Choosing among the T1 and T2′ conditions

Example 1: [HC≡C···H···SiH₃]⁺ with H1 1.28 Å from C2 and 1.69 Å from Si (singlet), in the valence orbitals of 6-31G

The reacting complex [HC≡C···H···SiH₃]⁺, with H1 1.28 Å from C2 and 1.69 Å from Si, in a straight line. Its nuclei are fixed at these points, in Å:
H1 0 −0.134 0
C2 0 −1.414 0
C3 0 −2.607 0
H4 0 −3.657 0
Si 0 1.556 0
H6 −0.689 2.043 −1.193
H7 −0.689 2.043 1.193
H8 1.377 2.043 0
We keep 16 electrons in 17 localized RHF/6-31G valence orbitals, freeze 14 core electrons and leave out everything beyond the span of the intrinsic atomic orbitals (built on a minimal ANO-RCC basis). Filled in Hartree–Fock: 1 = σ(H1–C2), 2 = σ(C2–C3), 3 = πx(C2–C3), 4 = πz(C2–C3), 5 = σ(C3–H4), 6 = σ(Si–H6), 7 = σ(Si–H7), 8 = σ(Si–H8). Empty: 9 = σ*(H1–C2), 10 = σ*(C2–C3), 11 = πx*(C2–C3), 12 = πz*(C2–C3), 13 = σ*(C3–H4), 14 = py(Si), 15 = σ*(Si–H6), 16 = σ*(Si–H7), 17 = σ*(Si–H8).

H is the Hamiltonian in these orbitals, defined by its integrals rounded to doubles, and E₀ is its lowest singlet energy, in this finite basis and not the continuum. Energies are in millihartree, measured from the Hartree–Fock energy, rounded to −366.99887 hartree. Hartree–Fock means the solution that our iterations reach, which need not be the lowest. Bounds are proved, rounding errors included, and other numbers are only computed. The bounds are rounded outwards, and the windows between them come from the printed numbers. A solve can stop short of its optimum, usually by under 0.1 millihartree, so two solves of the same program can differ slightly.

A lower bound L comes from a semidefinite program that writes H − L as a sum of squares, plus terms that vanish at this electron number and spin. The P, Q and G conditions supply the squares O†O in which O is a sum of terms a_p a_q (P), of terms a†_p a†_q (Q), or of terms a†_p a_q and a constant (G). The T2′ condition supplies (C + u)†(C + u) + (C + v)(C + v)†, whose three-body parts cancel. Here C is a sum of cubic terms a†_p a_q a_r, and u and v are sums of single annihilators. The T1 condition supplies C†C + CC† with C a sum of terms a_p a_q a_r. For a singlet, T1 and T2′ each split by the spin of C, into a doublet and a quartet part. The quartet part of T2′ has no u or v, so it is plain T2. The dual program minimizes the energy over one- and two-electron density matrices that give the vanishing terms a zero mean and no allowed square a negative one. No real state need have these relaxed density matrices. A square's mean is a quadratic form in its coefficients, so each condition says that this form's matrix has no negative eigenvalue. To write it, we normal-order the terms with respect to Hartree–Fock, and count distinct products of spin-orbital operators as orthonormal.

An upper bound comes from a trial state, for which we try two or more choices of orbitals and starting point, suggested by a rough solve with the whole T2′ doublet, and keep the most promising. Apart from the bound, we compute the state's second-order perturbation correction, from a random sample of its terms if there are too many to sum.

A selected-CI trial state of about 500,000 determinants in localized orbitals gives E₀ ≤ −219.7, and second-order perturbation theory would lower its energy by 0.11. P and G alone give E₀ ≥ −307.2, so the window between the bounds is 87.5 wide.

P, Q, G and the whole T2′ doublet give E₀ ≥ −222.0, a window of 2.3. All of T1 and the T2 quartet add less than 0.1 to that.

In full, the cubic conditions have 1632 rows (T1 doublet), 680 rows (T1 quartet), 4913 rows (T2′ doublet) and 2312 rows (T2 quartet), one for each independent cubic term. We now start again without them, and add only some at a time, chosen by where their three orbital indices lie. Each round tries several additions, and keeps the one that gains most per new row. We stop after nine rounds, or sooner if we have fewer than four additions to try, or if what is left to gain is under 3% of the rise from our first bound to the whole T2′ doublet's. The sets of orbitals are these.
set | what it holds | orbitals
occupied | the filled orbitals | 1–8
empty | the empty orbitals | 9–17
π | the π bonds and antibonds | 3, 4, 11, 12

Before trying a change, we find the lowest and the fifth-lowest eigenvalue of the enlarged matrix at the present relaxed density matrices, in thousandths. A negative eigenvalue is a violation, and any above −0.05 is shown as 0.

For each cubic condition we consider all its rows, those with a repeated index, and those with at least one, two or three indices in each set. A round's candidates are the ones that would add at least 20 rows and at least 25% to our cubic rows, with only one of each size for each condition. If there are more than nine, we make a quick estimate of the lowest eigenvalue with each, and try the six with the lowest ratio of that to √(new rows), and three others at random. We also try Q in every round until we add it.

Round 1. We try Q and 9 of the 42 candidates.
addition | new rows | lowest eigenvalue | fifth
(a) Q, in full | 289 | −145.3 | −18.2
(b) T1 doublet, all three indices in the π set | 20 | −99.8 | 0
(c) T1 doublet, at least two indices in the π set | 228 | −104.1 | −98.8
(d) T1 doublet, at least one index in the π set | 904 | −141.1 | −101.4
(e) T1 doublet, a repeated index | 272 | −139.4 | −116.9
(f) T1 quartet, all three indices in the empty set | 84 | 0 | 0
(g) T2′ doublet, all three indices in the π set | 64 | −106.2 | −20.9
(h) T2′ doublet, a repeated index | 833 | −132.0 | −121.6
(i) T2′ doublet, in full | 4913 | −167.7 | −154.2
(j) T2 quartet, at least one index in the occupied set | 1988 | −50.7 | −31.6
Gains (here and below, from the unrounded bounds), largest first: (i) 85.0, (h) 39.8, (j) 38.3, (d) 26.7, (a) 22.6, (e) 19.2, (c) 11.4, (b) 8.0, (g) 6.0, (f) 0.00.
We add (b), which gives E₀ ≥ −299.2, a window of 79.5.

Round 2, with 20 rows of T1 doublet. We try Q and 9 of the 41 candidates.
addition | new rows | lowest eigenvalue | fifth
(a) Q, in full | 289 | −88.3 | −15.6
(b) T1 doublet, all three indices in the empty set | 238 | −37.0 | −0.1
(c) T1 doublet, at least two indices in the empty set | 878 | −42.8 | −21.6
(d) T1 doublet, at least one index in the empty set | 1446 | −91.0 | −87.6
(e) T1 doublet, at least one index in the π set | 884 | −73.6 | −24.0
(f) T1 doublet, a repeated index | 260 | −79.1 | −54.2
(g) T2′ doublet, a repeated index | 833 | −74.5 | −53.8
(h) T2 quartet, all three indices in the occupied set | 224 | −15.4 | −10.8
(i) T2 quartet, all three indices in the empty set | 324 | −5.9 | −4.7
(j) T2 quartet, all three indices in the π set | 24 | −13.1 | −1.8
Gains, largest first: (d) 46.8, (g) 33.2, (e) 18.6, (a) 16.6, (f) 14.2, (c) 12.2, (b) 2.4, (j) 2.1, (i) 1.8, (h) 1.3.
We add (j), which gives E₀ ≥ −297.1, a window of 77.4.

Round 3, with 20 rows of T1 doublet and 24 rows of T2 quartet. We try Q and 9 of the 40 candidates.
addition | new rows | lowest eigenvalue | fifth
(a) Q, in full | 289 | −79.6 | −14.9
(b) T1 doublet, all three indices in the empty set | 238 | −31.4 | −0.2
(c) T1 doublet, at least one index in the empty set | 1446 | −82.8 | −79.4
(d) T1 doublet, at least one index in the π set | 884 | −64.9 | −20.7
(e) T1 doublet, a repeated index | 260 | −72.3 | −48.0
(f) T1 doublet, in full | 1612 | −83.0 | −79.4
(g) T1 quartet, all three indices in the occupied set | 56 | 0 | 0
(h) T2′ doublet, at least one index in the π set | 2716 | −82.4 | −39.7
(i) T2′ doublet, a repeated index | 833 | −68.0 | −46.7
(j) T2 quartet, at least two indices in the empty set | 1248 | −17.1 | −10.2
Gains, largest first: (f) 48.2, (c) 44.7, (h) 34.5, (i) 31.9, (j) 18.5, (d) 16.8, (a) 15.5, (e) 13.4, (b) 2.2, (g) 0.00.
We add (a), which gives E₀ ≥ −281.6, a window of 61.9.

Round 4, with 20 rows of T1 doublet, 24 rows of T2 quartet and 289 rows of Q. We try 9 of the 40 candidates.
addition | new rows | lowest eigenvalue | fifth
(a) T1 doublet, at least two indices in the occupied set | 734 | −9.9 | −7.8
(b) T1 quartet, at least two indices in the π set | 82 | −6.4 | −5.1
(c) T1 quartet, at least one index in the π set | 394 | −9.1 | −6.1
(d) T2′ doublet, all three indices in the occupied set | 512 | −7.9 | −4.8
(e) T2′ doublet, at least one index in the occupied set | 4184 | −41.5 | −34.3
(f) T2′ doublet, at least two indices in the empty set | 2673 | −33.2 | −23.9
(g) T2′ doublet, at least one index in the empty set | 4401 | −43.1 | −34.6
(h) T2′ doublet, at least one index in the π set | 2716 | −41.3 | −20.8
(i) T2′ doublet, a repeated index | 833 | −21.1 | −16.4
Gains, largest first: (g) 58.2, (e) 58.1, (f) 38.5, (h) 26.5, (i) 18.6, (a) 6.8, (c) 3.8, (b) 1.4, (d) 0.97.
We add (i), which gives E₀ ≥ −263.0, a window of 43.3.

Round 5, with 20 rows of T1 doublet, 24 rows of T2 quartet, 289 rows of Q and 833 rows of T2′ doublet. We try 9 of the 33 candidates.
addition | new rows | lowest eigenvalue | fifth
(a) T1 doublet, at least one index in the empty set | 1446 | −10.9 | −7.5
(b) T2′ doublet, all three indices in the occupied set | 336 | −3.6 | −1.9
(c) T2′ doublet, at least two indices in the occupied set | 1848 | −20.0 | −12.8
(d) T2′ doublet, at least one index in the occupied set | 3576 | −27.2 | −17.7
(e) T2′ doublet, at least two indices in the empty set | 2232 | −23.9 | −12.3
(f) T2′ doublet, at least one index in the empty set | 3744 | −27.0 | −17.7
(g) T2′ doublet, at least two indices in the π set | 492 | −14.6 | −6.6
(h) T2′ doublet, in full | 4080 | −27.8 | −18.6
(i) T2 quartet, at least one index in the π set | 1274 | −9.0 | −4.3
Gains, largest first: (h) 41.0, (d) 40.8, (f) 40.8, (c) 32.1, (e) 30.8, (g) 18.2, (a) 15.9, (i) 5.4, (b) 0.61.
We add (g), which gives E₀ ≥ −244.8, a window of 25.1.

Round 6, with 20 rows of T1 doublet, 24 rows of T2 quartet, 289 rows of Q and 1325 rows of T2′ doublet. We try 9 of the 24 candidates.
addition | new rows | lowest eigenvalue | fifth
(a) T1 doublet, at least one index in the π set | 884 | −2.9 | −0.9
(b) T1 doublet, in full | 1612 | −6.8 | −5.0
(c) T2′ doublet, at least two indices in the occupied set | 1614 | −10.8 | −8.9
(d) T2′ doublet, at least one index in the occupied set | 3126 | −16.2 | −11.5
(e) T2′ doublet, at least two indices in the empty set | 1974 | −14.9 | −7.5
(f) T2′ doublet, at least one index in the empty set | 3288 | −16.2 | −11.6
(g) T2′ doublet, at least one index in the π set | 1872 | −8.5 | −7.2
(h) T2′ doublet, in full | 3588 | −16.6 | −12.4
(i) T2 quartet, at least two indices in the empty set | 1248 | −4.4 | −3.2
Gains, largest first: (h) 22.8, (d) 22.6, (f) 22.6, (c) 17.7, (e) 16.6, (b) 7.7, (g) 7.7, (i) 3.9, (a) 0.79.
We add (c), which gives E₀ ≥ −227.1, a window of 7.4.

Round 7, with 20 rows of T1 doublet, 24 rows of T2 quartet, 289 rows of Q and 2939 rows of T2′ doublet. We try 9 of the 14 candidates.
addition | new rows | lowest eigenvalue | fifth
(a) T1 doublet, at least one index in the occupied set | 1374 | −1.0 | −0.5
(b) T1 doublet, at least two indices in the empty set | 878 | −0.4 | 0
(c) T1 doublet, at least one index in the empty set | 1446 | −0.8 | −0.5
(d) T1 doublet, in full | 1612 | −1.0 | −0.7
(e) T2′ doublet, at least one index in the occupied set | 1512 | −3.5 | −2.2
(f) T2′ doublet, in full | 1974 | −4.3 | −2.7
(g) T2′ doublet, at least one index in the π set | 1008 | −2.3 | −1.2
(h) T2 quartet, at least one index in the empty set | 2066 | −1.1 | −0.3
(i) T2 quartet, in full | 2288 | −1.1 | −0.4
Gains, largest first: (f) 5.1, (e) 4.9, (g) 0.82, (d) 0.47, (h) 0.24, (a) 0.22, (b) 0.01, (c) 0.00, (i) 0.00.
We add (e), which gives E₀ ≥ −222.2, a window of 2.5.

Example 2: bromoethane with its H4–C1–C2–Br dihedral at 0°, in the valence orbitals of 6-31G

The definitions and methods carry over from above, with every symbol now referring to this example.

Bromoethane (C₂H₅Br, SMILES CCBr, with its heavy atoms numbered from the left), turned about its C1–C2 bond so that the dihedral H4–C1–C2–Br is 0° (from 60°). Its nuclei are fixed at these points, in Å:
C1 0 −0.402 2.065
C2 0.001 0.69 1.018
Br 0 −0.067 −0.79
H4 −0.001 −1.385 1.598
H5 0.877 −0.325 2.704
H6 −0.891 −0.309 2.683
H7 −0.889 1.314 1.081
H8 0.893 1.312 1.08
We keep 20 electrons in 17 localized RHF/6-31G valence orbitals, freeze 32 core electrons and leave out everything beyond the span of the intrinsic atomic orbitals (built on a minimal ANO-RCC basis). Filled in Hartree–Fock: 1 = σ(C1–C2), 2 = σ(C1–H4), 3 = σ(C1–H5), 4 = σ(C1–H6), 5 = σ(C2–Br), 6 = σ(C2–H7), 7 = σ(C2–H8), 8 = s(Br), 9 = p(Br), 10 = p′(Br). Empty: 11 = σ*(C1–C2), 12 = σ*(C1–H4), 13 = σ*(C1–H5), 14 = σ*(C1–H6), 15 = σ*(C2–Br), 16 = σ*(C2–H7), 17 = σ*(C2–H8).

Energies are in millihartree, measured from the Hartree–Fock energy, rounded to −2650.65839 hartree.

A selected-CI trial state of about 1 million determinants in localized orbitals gives E₀ ≤ −150.4, and second-order perturbation theory would lower its energy by 0.02. P, Q and G give E₀ ≥ −198.1, so the window between the bounds is 47.7 wide.

P, Q, G and the whole T2′ doublet give E₀ ≥ −151.4, a window of 1.0. All of T1 and the T2 quartet add less than 0.1 to that.

In full, the cubic conditions have 1632 rows (T1 doublet), 680 rows (T1 quartet), 4913 rows (T2′ doublet) and 2312 rows (T2 quartet), one for each independent cubic term. The sets of orbitals are these.
set | what it holds | orbitals
occupied | the filled orbitals | 1–10
C2 | the orbitals that involve C2 | 1, 5–7, 11, 15–17
empty | the empty orbitals | 11–17
correlated | the orbitals whose occupation changes most in the trial state | 5, 15

Round 1. We try 9 of the 50 candidates.
addition | new rows | lowest eigenvalue | fifth
(a) T1 doublet, all three indices in the occupied set | 330 | 0 | 0
(b) T1 doublet, at least one index in the occupied set | 1520 | −12.0 | −11.0
(c) T1 doublet, all three indices in the C2 set | 168 | −10.4 | −8.6
(d) T1 doublet, at least two indices in the C2 set | 744 | −11.5 | −10.6
(e) T2′ doublet, all three indices in the C2 set | 512 | −22.3 | −15.2
(f) T2′ doublet, at least two indices in the C2 set | 2240 | −25.7 | −19.0
(g) T2′ doublet, at least two indices in the empty set | 1813 | −26.6 | −17.6
(h) T2′ doublet, a repeated index | 833 | −15.4 | −11.6
(i) T2 quartet, all three indices in the C2 set | 224 | −9.1 | −7.8
Gains (here and below, from the unrounded bounds), largest first: (g) 38.4, (b) 26.4, (f) 24.1, (e) 14.7, (d) 14.1, (h) 12.2, (c) 9.3, (i) 8.8, (a) 0.01.
We add (c), which gives E₀ ≥ −188.8, a window of 38.4.

Round 2, with 168 rows of T1 doublet. We try 9 of the 47 candidates.
addition | new rows | lowest eigenvalue | fifth
(a) T1 doublet, at least two indices in the occupied set | 946 | −5.9 | −4.9
(b) T1 doublet, all three indices in the empty set | 92 | −2.1 | −1.0
(c) T2′ doublet, at least two indices in the occupied set | 3100 | −20.5 | −14.9
(d) T2′ doublet, at least one index in the occupied set | 4570 | −27.3 | −21.2
(e) T2′ doublet, at least two indices in the empty set | 1813 | −21.5 | −12.9
(f) T2′ doublet, at least one index in the empty set | 3913 | −26.6 | −22.1
(g) T2′ doublet, a repeated index | 833 | −15.1 | −11.3
(h) T2′ doublet, in full | 4913 | −27.6 | −23.8
(i) T2 quartet, at least one index in the empty set | 1862 | −10.3 | −9.5
Gains, largest first: (h) 37.4, (d) 37.0, (f) 36.9, (c) 29.8, (e) 29.5, (i) 17.8, (g) 8.2, (a) 7.0, (b) 0.79.
We add (e), which gives E₀ ≥ −159.4, a window of 9.0.

Round 3, with 168 rows of T1 doublet and 1813 rows of T2′ doublet. We try 9 of the 25 candidates.
addition | new rows | lowest eigenvalue | fifth
(a) T1 doublet, at least one index in the occupied set | 1372 | −2.2 | −0.9
(b) T1 doublet, at least two indices in the C2 set | 576 | −1.6 | −0.6
(c) T1 doublet, at least one index in the empty set | 1154 | −1.5 | −1.0
(d) T2′ doublet, in full | 3100 | −4.5 | −3.6
(e) T2′ doublet, at least two indices in the C2 set | 1264 | −3.5 | −2.5
(f) T2′ doublet, at least one index in the C2 set | 2560 | −4.1 | −3.1
(g) T2′ doublet, at least one index in the empty set | 2100 | −3.5 | −2.6
(h) T2′ doublet, at least one index in the correlated set | 913 | −2.7 | −1.5
(i) T2 quartet, at least one index in the occupied set | 2165 | −1.2 | −0.8
Gains, largest first: (d) 8.0, (g) 7.4, (f) 6.0, (e) 4.3, (h) 2.2, (c) 1.3, (a) 1.2, (i) 1.2, (b) 0.52.
We add (g), which gives E₀ ≥ −151.9, a window of 1.5.

Example 3: protonated hydrogen cyanide with its C–N bond stretched to 2.35 Å, in 6-31G

The definitions and methods carry over from above, with every symbol now referring to this example.

Protonated hydrogen cyanide (CH₂N⁺, SMILES C#[NH+]), with its C–N bond stretched from 1.13 to 2.35 Å. Its nuclei are fixed at these points, in Å:
C 0 0 1.249
N 0 0 −1.101
H3 0 0 2.324
H4 0 0 −2.116
We keep 10 electrons in 20 localized RHF/6-31G orbitals, and freeze 4 core electrons. Filled in Hartree–Fock: 1 = sp(C), 2 = σ(C–H3), 3 = px(N), 4 = py(N), 5 = σ(N–H4). Empty: 6 = px(C), 7 = py(C), 8 = σ*(C–H3), 9 = pz(N), 10 = σ*(N–H4). Outer (empty, and beyond the valence shells): 11–14 = s, px, py, pz on C; 15–18 = s, px, py, pz on N; 19 = s on H3; 20 = s on H4.

Energies are in millihartree, measured from the Hartree–Fock energy, rounded to −92.44389 hartree.

A selected-CI trial state of about 1 million determinants in natural orbitals gives E₀ ≤ −515.3, and second-order perturbation theory would lower its energy by 0.10. P, Q and G give E₀ ≥ −602.8, so the window between the bounds is 87.5 wide.

P, Q, G and the whole T2′ doublet give E₀ ≥ −542.6, a window of 27.3. With all of T1 and the T2 quartet as well, E₀ ≥ −539.4, a window of 24.1.

In full, the cubic conditions have 2660 rows (T1 doublet), 1140 rows (T1 quartet), 8000 rows (T2′ doublet) and 3800 rows (T2 quartet), one for each independent cubic term. The sets of orbitals are these.
set | what it holds | orbitals
occupied | the filled orbitals | 1–5
N | the orbitals that involve N | 3–5, 9, 10, 15–18
valence | the valence orbitals | 1–10
correlated | the orbitals whose occupation changes most in the trial state | 1, 3, 4, 7, 9

Round 1. We try 9 of the 42 candidates.
addition | new rows | lowest eigenvalue | fifth
(a) T1 doublet, at least two indices in the correlated set | 415 | −42.7 | −13.4
(b) T1 doublet, all three indices in the valence set | 330 | −45.1 | −22.5
(c) T1 doublet, at least two indices in the valence set | 1330 | −48.5 | −27.2
(d) T2′ doublet, at least two indices in the correlated set | 1250 | −71.4 | −46.4
(e) T2′ doublet, at least one index in the correlated set | 4625 | −88.6 | −67.2
(f) T2′ doublet, all three indices in the valence set | 1000 | −83.3 | −61.4
(g) T2′ doublet, at least one index in the valence set | 7000 | −89.7 | −72.6
(h) T2 quartet, at least two indices in the correlated set | 575 | −38.7 | −8.0
(i) T2 quartet, all three indices in the valence set | 450 | −41.7 | −14.8
Gains (here and below, from the unrounded bounds), largest first: (g) 59.8, (e) 41.6, (f) 22.7, (c) 10.9, (i) 7.1, (d) 5.8, (b) 5.2, (a) 1.1, (h) 0.24.
We add (f), which gives E₀ ≥ −580.1, a window of 64.8.

Round 2, with 1000 rows of T2′ doublet. We try 9 of the 34 candidates.
addition | new rows | lowest eigenvalue | fifth
(a) T1 doublet, at least two indices in the correlated set | 415 | −17.9 | 0
(b) T1 doublet, at least one index in the correlated set | 1540 | −20.6 | −3.1
(c) T1 doublet, at least two indices in the N set | 1131 | −18.9 | −2.9
(d) T1 doublet, at least one index in the N set | 2220 | −20.7 | −4.3
(e) T1 doublet, all three indices in the valence set | 330 | −15.6 | −2.2
(f) T1 doublet, at least two indices in the valence set | 1330 | −19.8 | −3.4
(g) T1 quartet, at least two indices in the N set | 480 | −3.6 | 0
(h) T2 quartet, at least two indices in the correlated set | 575 | 0 | 0
(i) T2 quartet, at least one index in the N set | 3195 | −9.5 | −2.8
Gains, largest first: (d) 4.9, (i) 3.4, (f) 3.0, (c) 2.9, (b) 2.8, (e) 1.2, (a) 0.50, (g) 0.11, (h) 0.00.
We add (e), which gives E₀ ≥ −578.9, a window of 63.6.

Round 3, with 1000 rows of T2′ doublet and 330 rows of T1 doublet. We try 9 of the 30 candidates.
addition | new rows | lowest eigenvalue | fifth
(a) T1 quartet, at least one index in the correlated set | 685 | −7.2 | −0.8
(b) T1 quartet, at least two indices in the valence set | 570 | −5.5 | 0
(c) T2′ doublet, at least two indices in the correlated set | 750 | −7.7 | −3.3
(d) T2′ doublet, all three indices in the N set | 604 | −10.5 | −5.2
(e) T2′ doublet, at least two indices in the N set | 2902 | −15.6 | −8.0
(f) T2′ doublet, at least two indices in the valence set | 3000 | −15.1 | −9.7
(g) T2 quartet, at least one index in the correlated set | 2225 | −11.8 | −2.1
(h) T2 quartet, all three indices in the valence set | 450 | −8.3 | 0
(i) T2 quartet, at least two indices in the valence set | 1900 | −11.4 | −2.3
Gains, largest first: (f) 31.2, (e) 22.7, (d) 12.2, (c) 8.3, (i) 1.0, (g) 0.87, (a) 0.32, (b) 0.24, (h) 0.10.
We add (d), which gives E₀ ≥ −566.6, a window of 51.3.

Round 4, with 1604 rows of T2′ doublet and 330 rows of T1 doublet. We try 9 of the 26 candidates.
addition | new rows | lowest eigenvalue | fifth
(a) T1 doublet, at least one index in the N set | 1930 | −5.2 | −4.0
(b) T1 quartet, at least one index in the correlated set | 685 | −6.0 | −0.6
(c) T1 quartet, in full | 1140 | −6.6 | −1.2
(d) T2′ doublet, at least two indices in the valence set | 2700 | −11.8 | −5.6
(e) T2 quartet, at least two indices in the correlated set | 575 | −5.3 | 0
(f) T2 quartet, at least one index in the correlated set | 2225 | −13.6 | −1.1
(g) T2 quartet, at least two indices in the valence set | 1900 | −13.4 | −1.1
(h) T2 quartet, at least one index in the valence set | 3350 | −13.7 | −2.3
(i) T2 quartet, in full | 3800 | −13.7 | −2.3
Gains, largest first: (d) 21.4, (a) 2.9, (i) 1.9, (h) 1.7, (f) 0.47, (g) 0.30, (c) 0.25, (b) 0.23, (e) 0.00.
We add (d), which gives E₀ ≥ −545.3, a window of 30.0.

Round 5, with 4304 rows of T2′ doublet and 330 rows of T1 doublet. We try 9 of the 15 candidates.
addition | new rows | lowest eigenvalue | fifth
(a) T1 doublet, at least one index in the correlated set | 1250 | −3.5 | −1.3
(b) T1 doublet, at least one index in the N set | 1930 | −3.6 | −2.2
(c) T2′ doublet, at least one index in the valence set | 2760 | −1.9 | −0.8
(d) T2′ doublet, in full | 3696 | −1.9 | −0.9
(e) T2 quartet, at least one index in the correlated set | 2225 | −15.8 | 0
(f) T2 quartet, at least one index in the N set | 3195 | −14.4 | −0.1
(g) T2 quartet, at least two indices in the valence set | 1900 | −15.8 | 0
(h) T2 quartet, at least one index in the valence set | 3350 | −15.8 | −0.1
(i) T2 quartet, in full | 3800 | −15.8 | −0.1
Gains, largest first: (d) 4.0, (c) 3.8, (b) 1.6, (a) 0.54, (h) 0.23, (i) 0.23, (e) 0.20, (g) 0.19, (f) 0.18.
We add (c), which gives E₀ ≥ −541.5, a window of 26.2.

Round 6, with 7064 rows of T2′ doublet and 330 rows of T1 doublet.
addition | new rows | lowest eigenvalue | fifth
(a) T1 doublet, at least one index in the N set | 1930 | −3.4 | −2.1
(b) T1 doublet, at least one index in the valence set | 2000 | −3.4 | −2.0
(c) T1 doublet, in full | 2330 | −3.4 | −2.1
(d) T2 quartet, at least one index in the correlated set | 2225 | −16.6 | 0
(e) T2 quartet, at least one index in the N set | 3195 | −15.2 | 0
(f) T2 quartet, at least two indices in the valence set | 1900 | −16.6 | 0
(g) T2 quartet, at least one index in the valence set | 3350 | −16.7 | 0
(h) T2 quartet, in full | 3800 | −16.7 | 0
Gains, largest first: (c) 1.5, (a) 1.4, (b) 0.61, (g) 0.20, (h) 0.19, (d) 0.17, (e) 0.16, (f) 0.16.
We add (a), which gives E₀ ≥ −540.1, a window of 24.8.